Exactly solvable pieces for the spin-3/2 Heisenberg model on the hyperoctagon lattice

Spins 3/2 sit on the infinite hyperoctagon lattice (the cubic three-coordinated net (10,3)-a). Its 3D cell has four sites (A1 to A4), and A3(0,1,0) is A3 shifted by (0,1,0) cells. Each cell's six bonds are equivalent, with J = 1: A1–A2, A1–A3(0,1,0), A1–A4(0,0,−1), A2–A3, A2–A4, A3–A4(1,0,0).
H = Σ J Sᵢ·Sⱼ counts each bond once, with ħ = 1. Bound the ground-state energy per site, e.

Decimal bounds are rounded outwards (lower ones down, upper ones up). Gaps and percentages come from the printed numbers.

Let c be the mean of ⟨S·S⟩ over the bonds. There are 3/2 bonds per site, so e = (3/2)c. An operator inequality on a small piece, averaged over its symmetry copies, constrains c in any state. Minimizing e under such constraints gives a lower bound. A piece's sites are numbered as listed, and a sum of spins shares its letter with its quantum number.

Single bonds allow −15/4 ≤ c ≤ 9/4, so e ≥ −45/8, with the optimum c = −15/4.

Stars.
(a) On the three-arm star {A1, A2, A3(0,1,0), A4(0,0,−1)}, K = S₂+S₃+S₄ and T = S₁+K give S₁·K = (1/2)T(T+1) − (1/2)K(K+1) − 15/8, with minimum −33/4 at (K, T) = (9/2, 3) (next −27/4 at (7/2, 2), then −21/4 at (5/2, 1)). Its three bonds give 3c ≥ −33/4, which the last optimum's −45/4 violates.
By (a), e = (1/2)(3c) ≥ −33/8, now at c = −11/4.

Trial states give upper bounds.
Put A2 down and A1, A3 and A4 up, reversing with each step along the first, second or third axis. Then 6 of 6 bonds are antiparallel, so c = −9/4 and e ≤ −27/8 = −3.375.
On each antiparallel bond, with i up and j down, now apply exp(−2iθ SˣᵢSʸⱼ), and write s = sin θ, u = cos θ. These gates commute, and a partner of spin S shortens a site's mean spin by u^(2S). Summing 2S over a site's partners gives m = 9. With g = uᵐ⁻¹, a gated bond's ⟨S·S⟩ is multiplied by gᵢgⱼ + s(gᵢ + gⱼ):
  c = −(9/4)u¹⁶ − (9/2)su⁸
At s = 0.12, c ≈ −2.51306 and e ≤ −3.7695.

Each row keeps the pieces above it, except in the last column. Gaps run from the exact fractions above to the −3.7695 of the gated state, relative to its magnitude.
pieces added | inequalities kept for these pieces (the strongest for each left side) | e ≥ | gap | e ≥ from these and single bonds
single bonds | 2 | −5.6250 | 49% | −5.6250
stars | 1 | −4.1250 | 9.4% | −4.1250

So −4.1250 ≤ e ≤ −3.7695.